Weighted clusters for the spin-1/2 Heisenberg model in a field on the Union Jack lattice, J = (1, 1), h = 2

Spins 1/2 sit on the infinite Union Jack lattice (the dual of the tiling 4.8²). Its 2D cell has two sites (A, B), and A(1,0) is A shifted by (1,0) cells. Each cell's six bonds form two symmetry classes:
class 1, J₁ = 1: A–A(1,0), A–A(0,1) (making a connected net)
class 2, J₂ = 1: A–B, A–B(1,0), A–B(0,−1), A–B(1,−1) (making a connected net)
H = Σ J Sᵢ·Sⱼ − h Σ Sᶻᵢ counts each bond once, with h = 2 and ħ = 1. Bound the ground-state energy per site, e.

Bounds are rounded outwards (lower ones down, upper ones up), and the levels in the term-by-term sum down; a tiny safety margin can shift even round values. Unless stated otherwise, gaps and percentages come from the printed numbers.

Let c₁, c₂ be the means of ⟨S·S⟩ over each class and m(A), m(B) those of ⟨Sᶻ⟩ over each letter's sites. Then e = c₁ + 2c₂ − m(A) − m(B). Let each bond take the field 0.25 |J| from an A site and 0.5 |J| from a B site. One bond splits by its total Sᶻ, with levels −0.75, 0.25, 0, 0.5 in class 1; −0.25 ± √0.265625, −0.125, 0.625 in class 2. Term by term, e ≥ −0.75 − 2 × 0.7654 = −2.2808.

Any state bounds e from above. These repeat a unit along the given cell vectors, perhaps with commuting or disjoint gates on top, so that interval arithmetic can evaluate them on the infinite lattice.
optimized unit | repeated by | e ≤
four unentangled spins | (1,1) (1,−1) | −0.75 + 10⁻⁶
four spins with 12 commuting gates exp(−iθSᶻSᶻ), one a bond, in local axes | (1,1) (1,−1) | −0.8570
one 16-site cluster | (2,−2) (1,3) | −0.8324
one 12-site cluster joined by three 4-site gates | (2,0) (1,−3) | −0.8637

For Anderson's cluster bound, spread one cell's total couplings, 2 for c₁, 4 for c₂, −2 for m(A) and −2 for m(B), over the matching terms in a cluster, to make an operator W. Averaged over its symmetry copies, ⟨W⟩ = 2e in the ground state, so e ≥ λ/2 for its lowest eigenvalue λ. The weights can be tuned, and other terms added with weights that cancel over equivalent places, since neither changes that average. These are six of 50 clusters tried with tuned weights, each the best trade-off of bound and simplicity in its size range, except V, picked as a weaker contrast:
I, B with its four neighbours: B, A, A(−1,0), A(0,1), A(−1,1)
II, a class-2 bond with five of its eight neighbours: A, B, A(−1,1), A(−1,0), A(0,1), A(1,0), A(0,−1)
III, a class-2 bond with seven of its eight neighbours: A, B, A(−1,1), A(−1,0), A(0,1), B(1,0), B(0,−1), A(1,0), A(0,−1)
IV, A with its eight neighbours and three further sites: A, A(−1,0), B, B(0,−1), A(0,1), A(0,−1), A(1,0), B(1,0), B(1,−1), A(−1,1), A(−1,−1), A(−2,0)
V, a class-1 square with eight of its 17 neighbours: A, A(1,0), A(1,1), A(0,1), B, B(2,0), B(1,1), B(1,−1), B(0,1), B(0,−1), B(2,1), B(2,−1)
VI, A with its eight neighbours and four further sites: A, B, B(1,0), B(0,−1), B(1,−1), A(1,0), A(−1,0), A(0,1), A(0,−1), A(1,1), A(1,−1), A(−1,1), A(−1,−1)

The table has certified lower bounds on e, with the number of free weights in brackets. The gap is from a row's best bound to the best trial state's energy, relative to that energy's magnitude, 0.8637.
cluster | sites | bonds by class | equal weights | tuned weights | added pair terms | added three-site terms | gap | seconds
I | 5 | 4+4 | −1.0001 | none free | none free | none free | 16% | <0.1
II | 7 | 6+4 | −1.1168 | −0.9444 (7) | −0.9304 (21) | −0.9251 (54) | 7.1% | 0.6
III | 9 | 6+10 | −1.0431 | −0.9218 (11) | −0.9118 (37) | −0.9074 (141) | 5.1% | 5
IV | 12 | 9+14 | −1.0474 | −0.9113 (17) | −0.9052 (71) | not run | 4.8% | 25
V | 12 | 4+12 | −1.0534 | −1.0335 (2) | −1.0279 (8) | −1.0158 (26) | 18% | 6
VI | 13 | 12+16 | −0.9875 | −0.9073 (5) | −0.8983 (17) | not run | 4.0% | 5
On VI, tuned weights close 65% of the gap from −0.9875 and added pair terms 7.3%. The 9 sites of III beat the 12 of V by 0.1084.

Number the sites of VI from 1 to 13. Each row's terms share its weight evenly.
for | terms | equal weight | mean in a ground state of that W | tuned weight
c₁ | 1–6, 1–7, 1–8, 1–9 | 2/3 | 0.057 | 1.498
c₁ | 6–10, 6–11, 7–12, 7–13, 8–10, 8–12, 9–11, 9–13 | 4/3 | −0.402 | 0.502
c₂ | 1–2, 1–3, 1–4, 1–5 | 1 | −0.313 | 1.535
c₂ | 2–7, 2–8, 3–6, 3–8, 4–7, 4–9, 5–6, 5–9 | 2 | −0.263 | 1.86
c₂ | 2–12, 3–10, 4–13, 5–11 | 1 | 0.179 | 0.605
m(A) | 1 | −2/9 | −0.312 | −0.775
m(A) | 6, 7, 8, 9 | −8/9 | −0.320 | −0.926
m(A) | 10, 11, 12, 13 | −8/9 | 0.337 | −0.299
m(B) | 2, 3, 4, 5 | −2 | 0.435 | −2
Equal weights let c₂ be −0.313 on 1–2 but 0.179 on the equivalent 2–12. Tuning gives these two terms the weights 0.38 and 0.15, and both means become −0.040 in a mixture of the tuned W's lowest states. For total Sᶻ = −1/2, 1/2, 3/2, 5/2, 7/2, W's lowest levels are −1.6987, −1.7672, −1.8148, −1.8142, −1.7258, and no other sector goes below the least of them. With these rounded weights, interval Cholesky factorization proves W ≥ −1.8148, so e ≥ −0.9074. The table's −0.9073 comes from a separate certificate, with the weights tuned to seven decimals.

That optimum still tells apart operators that the lattice makes equivalent. Added terms equalize the sets (a), (b) and (c) in turn, each the best of up to four tried, using three of the twelve further free weights.
set | added terms | mean just before its turn | weight
(a) | SˣSˣ + SʸSʸ on 1–6, 1–7, 1–8, 1–9 | −0.194 | −0.57
(a) | SˣSˣ + SʸSʸ on 6–10, 6–11, 7–12, 7–13, 8–10, 8–12, 9–11, 9–13 | −0.165 | 0.57
(b) | SˣSˣ + SʸSʸ on 6–7, 8–9 | 0.108 | −0.145
(b) | SˣSˣ + SʸSʸ on 10–11, 10–12, 11–13, 12–13 | 0.132 | 0.145
(c) | SˣSˣ + SʸSʸ on 1–10, 1–11, 1–12, 1–13 | 0.114 | −0.269
(c) | SˣSˣ + SʸSʸ on 6–8, 6–9, 7–8, 7–9 | 0.131 | 0.269
The nine earlier weights are now 1.963, 0.037, 1.523, 1.861, 0.616, −0.721, −0.933, −0.346, −2. With this rounding, W ≥ −1.8050, so e ≥ −0.9025, a gain of 0.0049. With unrounded weights, the three steps bring 62%, 14% and 24% of the gain. The table's −0.8983 comes from a separate certificate, with all 17 free weights tuned to seven decimals.

The best lower bound is the table's entry for VI with added pair terms, whose certificate isn't printed. So −0.8983 ≤ e ≤ −0.8637, which is 0.1137 to 0.1483 below the unentangled state's −0.75. Diagonalizing 16 sites with periods (2,2) (2,−2) gives an uncertified −0.8952.
uncertified mean | optimum of cluster VI | best trial state | difference × coefficient in e
c₁ | −0.3470 | −0.2901 | 0.0569
c₂ | −0.0384 | −0.0368 | 0.0032
m(A) | −0.0024 | 0.0289 | −0.0313
m(B) | 0.4769 | 0.4711 | 0.0058
The last column adds up to 0.0346, which is cluster VI's gap.

Retuning cluster IV, without added terms, at other values of h gives these bounds, beside its uncertified means:
h | e ≥ | c₁ | c₂ | m(A) | m(B)
0.5 | −0.6367 | −0.19 | −0.20 | −0.13 | 0.35
1 | −0.7030 | −0.27 | −0.13 | −0.10 | 0.42
1.5 | −0.7960 | −0.33 | −0.07 | −0.03 | 0.46
2.5 | −1.0325 | −0.35 | −0.03 | 0.02 | 0.47
3 | −1.1591 | −0.35 | −0.01 | 0.05 | 0.48
4 | −1.4574 | −0.29 | 0.07 | 0.16 | 0.50
Used as a trial state at another h, the original ground state has energy e + (−0.5 m(A) − 0.5 m(B))(h − 2), which can't be below that row's bound. Since e ≤ −0.8637, h = 3 gives 0.5 m(A) + 0.5 m(B) ≤ (−1.1591 + 0.8637)/(−1) ≤ 0.296 and h = 1 gives 0.5 m(A) + 0.5 m(B) ≥ (−0.7030 + 0.8637)/1 ≥ 0.160.